Bounds on the strength of the ¹Ag → ¹B₂u line of 1,4-dinitrobenzene

1,4-Dinitrobenzene, C₆H₄N₂O₄, has the SMILES O=[N+]([O-])c1ccc([N+](=O)[O-])cc1, whose order numbers its heavy atoms. It is held planar, with these (y, z) in Å and their images under y → −y and z → −z: O1 (1.09, 3.41), N2 (0, 2.84), C4 (0, 1.37), C5 (1.22, 0.70). Hydrogens lie on the outer bisectors, with C–H = 1.09 Å. Ĥ is the Coulomb Hamiltonian of 8 of its 14 valence π electrons (78 electrons in all are frozen) in 9 orbitals: π₄² π₅² π₆² π₇² of Hartree–Fock (RHF) in 6-31G, and the 5 virtual π combinations closest to the STO-3G space. Its rounded integrals define a finite-basis problem, not the continuum one. Energies are in mEh, with totals counted from E(RHF) = −637.317 Eh. The Fock levels are π₄ −467, π₅ −467, π₆ −428 (32% each on C4 and C7), π₇ −404, π₈ 33 (12% each on N2 and N8), π₉ 94 (21% each on N2 and N8), π₁₀ 158, π₁₁ 202 (22% each on C4 and C7) and π₁₂ 387. Percentages are uncertified weights of orbitals on atoms and, below, of vectors in excitations i → a of the RHF determinant (only the largest are listed). The active orbitals are then relaxed to minimize the mean energy of the two states below (CASSCF), and keep their names.

ψ₀ is the lowest of 1368 ¹Ag states and ψ₁ the lowest of 1308 ¹B₂u states (in D₂h), ω above it. Bound T = |⟨ψ₁|Σy|ψ₀⟩|, with the sum over electrons, in bohr, and this component's oscillator strength f = ⅔ωT² (ω in Eh), given sharp floors under the next level of each symmetry. The trial pairs φ₀, φ₁ start from the determinant with RHF's occupations and its best combination of single excitations (rank 0/1), and are improved by configuration interaction up to the given excitation ranks. Bounds are rounded outwards. Widths are taken from the printed bounds; other table entries, intermediate steps and diagnostics use unrounded values.

As an exception, the bounds on f come from the printed ones on T and ω. The sines s₀ and s₁ and the margin e are rounded up, and the percentage after “at least” down.

ψ₁ is 44% π₇ → π₈, 26% π₆ → π₁₀ and 11% π₇ → π₁₁. The second levels, rounded down and proved by untimed Cholesky factorizations, are β = 146 for ¹Ag (20% π₄ π₅ → π₈ π₉) and 135 for ¹B₂u (25% π₅ π₆ → π₈²). Filling the highest eigenvalues of y in these orbitals, 2.39, 1.66, 1.54 and 1.36, with 8 electrons gives ‖Σy‖ ≤ 13.9.

A trial state with mean energy E and spread σ is within an angle tan θ ≤ σ/(β − E) of its target; call the resulting sines s₀ and s₁. Let t = |⟨φ₁|Σy|φ₀⟩|, and let Δ_j = √(‖Σy φ_j‖² − t²) be the size of whatever else the operator makes of φ_j. Splitting each ψ along and across its φ, Cauchy–Schwarz puts T within e = s₁Δ₀ + s₀Δ₁ + s₀s₁‖Σy‖ of t cos θ₀ cos θ₁.

At rank 6/7, tan θ₀ ≤ 6.408/(146 + 127.550) and tan θ₁ ≤ 0.2923/(135 − 86.886), so s₀ = 0.0235 and s₁ = 0.00608. There t = 0.4313, Δ₀ = 3.08 (24% π₆ → π₁₀ and 19% π₅ → π₉) and Δ₁ = 2.94 (13% π₅ π₇ → π₈ π₉ and 12% π₇² → π₈ π₁₁). So e = 0.00608×3.08 + 0.0235×2.94 + 0.0235×0.00608×13.9 ≈ 0.090, and T lies between 0.9997×0.4313 − e and 0.4313 + e, in [0.34, 0.53]. Temple's corrections σ²/(β − E) are 0.150 and 0.00178, which put ω in [214.43, 214.59] about E₁ − E₀ = 214.435.
trial pair | dimensions | ms | t | Δ₀ | Δ₁ | s₀ | s₁ | T | ω | f
rank 0/1 | 1/7 | 0.4 | 0.7722 | 4.01 | 3.67 | no bound, as E > β | – | – | – | –
rank 2/3 | 69/268 | 5 | 0.4927 | 3.28 | 3.09 | 0.459 | 0.966 | [0, 12] | [−264, 283] | ≤ 28
rank 3/4 | 273/674 | 34 | 0.4546 | 3.27 | 3.03 | 0.446 | 0.899 | [0, 11] | [28, 271] | [0, 22]
rank 4/5 | 721/1081 | 160 | 0.4341 | 3.10 | 2.94 | 0.143 | 0.538 | [0, 3.6] | [194, 220] | [0, 2.0]
rank 5/6 | 1112/1262 | 370 | 0.4324 | 3.09 | 2.94 | 0.122 | 0.251 | [0, 2.0] | [210.7, 218.1] | [0, 0.59]
rank 6/7 | 1325/1306 | 440 | 0.4313 | 3.08 | 2.94 | 0.0235 | 0.00608 | [0.34, 0.53] | [214.43, 214.59] | [0.016, 0.041]

At rank 6/7, 77% of e comes from the lower state's angle alone; the upper state is 48 below its β, and the lower one 274. T's interval, of first order in the errors, is 44% of its middle wide, while ω's, of second order, is 0.075%. This space has no diffuse or outer correlating orbitals, so the real line can lie far from the model's. The starting pair gives f = 0.0849, at least 107% too high.